Bounds on the spin states of a square-planar d⁶ complex

The cluster has seven orbitals and 10 electrons, with model parameters in eV:
- ion A: orbitals xz, yz, xy, z² and x²−y² at ε = −9.5, with x²−y² raised by 0.5; U = 3, J = 0.5
- ligand L: orbitals z² and x²−y² at ε = 0; no interaction
Each atom has Σ εᵢnᵢ + U Σ nᵢ↑nᵢ↓, plus Kanamori's (U − 5J/2)nᵢnⱼ − 2J Sᵢ·Sⱼ + J(c†ᵢ↑c†ᵢ↓cⱼ↓cⱼ↑ + h.c.) for each pair of its orbitals. The hopping −t Σσ (c†ᵢσ cⱼσ + h.c.) has t = 1.5 for A(z²)–L(z²); t = 2.55 for A(x²−y²)–L(x²−y²). Ligand orbitals are named after the d orbitals whose symmetry they share.

E(S) is this finite model's lowest energy with total spin S, measured from −30.5 eV, the rounded minimum without hopping. Which spin is lowest, and how much of the Hilbert space does a proof need?

Bounds are rounded outwards (lower ones down, upper ones up, after a tiny safety margin that can shift even round values). Unless stated otherwise, differences and percentages come from the printed numbers.

Write n(s) for an atom with n electrons and spin s. The atomic multiplets used below are
- A: 6(2) at −30.5; 6(1) at −28.781 and −26.719; 6(0) at −27.781 and −25.719; 7(3/2) at −27.5 and −27; 7(1/2) at −26.323 and −26; 8(1) at −23 and −22.5; 8(0) at −22 and −21.5
- L: 0 for any filling

Sort the states of spin S into classes by the multiplet on each atom. If a state's parts have lengths xₖ, then ⟨H⟩ ≥ Σ fₖxₖ² − 2Σ τₖₗxₖxₗ, where fₖ is class k's atomic energy and τₖₗ, for l < k, is the norm of the hopping between two classes. So this comparison matrix's lowest eigenvalue bounds E(S) from below. H also conserves the parity of the electron count in each of {A(z²), L(z²)}, {A(x²−y²), L(x²−y²)}, A(xz), A(yz) and A(xy), so each parity sector can have its own matrix, and E(S) is at least the least of their bounds. Numerically a lowest state lies in (even, even, even, even, even) for S = 0, (odd, even, odd, even, even) for S = 1 and (odd, odd, even, odd, odd) for S = 2. There the matrix has 18 classes for S = 0, 13 classes for S = 1 and four classes for S = 2, of which the table lists the main ones.

class | A L | f | τ to earlier rows, S = 0 | τ to earlier rows, S = 1 | τ to earlier rows, S = 2 | x² at the bound, S = 1 | true weight
1 | 6(2) 4(0) | 0 | no such state | no such state | – | – | –
2 | 6(1) 4(0) | 1.719 | no such state | – | no such state | 0.357 | 0.403
3 | 6(0) 4(0) | 2.719 | – | no such state | no such state | – | –
4 | 7(3/2) 3(1/2) | 3 | no such state | 2.74 to 2 | 1.50 to 1 | 0.278 | 0.305
5 | 7(3/2) 3(1/2) | 3.5 | no such state | no such state | 2.55 to 1 | – | –
6 | 6(1) 4(0) | 3.781 | no such state | 1.09 to 4 | no such state | 0.027 | 0.024
7 | 7(1/2) 3(1/2) | 4.177 | 1.79 to 3 | 1.46 to 2, 0.121 to 6 | no such state | 0.076 | 0.070
8 | 7(1/2) 3(1/2) | 4.5 | 3.35 to 3 | 1.94 to 2, 0.768 to 6 | no such state | 0.110 | 0.089
9 | 6(0) 4(0) | 4.781 | 0.148 to 7, 1.33 to 8 | no such state | no such state | – | –
10 | 8(1) 2(0) | 7.5 | no such state | 1.22 to 4, 1.69 to 7, 0.866 to 8 | no such state | 0.025 | 0.014
11 | 8(1) 2(1) | 7.5 | 2.93 to 7, 1.59 to 8 | 0.866 to 4, 2.39 to 7, 1.22 to 8 | no such state | 0.032 | 0.025
12 | 8(1) 2(0) | 8 | no such state | 2.94 to 4, 0.303 to 7, 2.08 to 8 | no such state | 0.062 | 0.053
13 | 8(0) 2(0) | 8.5 | 1.69 to 7, 0.919 to 8 | no such state | no such state | – | –
14 | 8(0) 2(0) | 9 | 0.371 to 7, 3.61 to 8 | no such state | no such state | – | –
the rest | … | … | … | … | … | 0.033 | 0.017

With their entries unrounded, the whole matrices' lowest eigenvalues are at least −2.180, −2.503 and −1.925. Next, keep all states below a cut in f. Alone they give an upper bound. Keeping their coupling to the rest, whose own block is replaced by floors from its comparison matrix, gives a lower bound. For S = 1 the cuts keep 0, 35, 135, 199 and 210 of 210 states. The last row is a verified diagonalization, and the others took 0.4 s in all.

method | E(0) | E(1) | E(2)
classes by charge alone | ≥ −2.350 | ≥ −2.639 | ≥ −2.094
classes by multiplet | ≥ −3.625 | ≥ −4.566 | ≥ −2.126
classes by multiplet and parity | ≥ −2.180 | ≥ −2.503 | ≥ −1.925
cut at 1 eV | ≥ −2.180 | ≥ −2.503 | [−1.925, 0.001]
cut at 3 eV | [−2.180, 2.720] | [−2.503, 1.720] | [−1.925, 0.001]
cut at 6 eV | [−2.180, −0.465] | [−2.503, −1.281] | [−1.925, −1.721]
cut at 10 eV | [−1.889, −1.608] | [−2.191, −2.118] | [−1.925, −1.924]
cut at 16 eV | [−1.835, −1.824] | [−2.191, −2.190] | [−1.925, −1.924]
all states | [−1.8346, −1.8345] | [−2.1901, −2.1900] | [−1.9241, −1.9240]

For S = 1 the multiplet bound in the sector shown misses the last row's upper end by 0.313 eV, or 14% of |E(1)|, which measures the gain from hopping. Making the true state's couplings between classes all negative accounts for 27% of the unrounded slack; that part is interference around loops of classes. Finer classes needn't help: for S = 0, 1 and 2, splitting the charge classes by multiplet lowers the bound. The ground state is a triplet, and the quintet is 265.9 to 266.1 meV higher. Given its upper bound, the rows down to classes by multiplet and parity already exclude the other spins shown.

With every hopping scaled, the bound by multiplet and parity and a numerical eigenvector give these brackets.

factor | E(0) | E(1) | E(2) | width/|E(1)|
0.25 | [2.226, 2.242] | [1.2740, 1.2819] | [−0.15812, −0.15811] | –
0.5 | [1.054, 1.138] | [0.257, 0.322] | [−0.58606, −0.58605] | –
1.5 | [−5.925, −5.261] | [−5.678, −5.045] | [−3.57587, −3.57586] | 13%
2 | [−9.892, −8.904] | [−9.026, −8.060] | [−5.37130, −5.37129] | 12%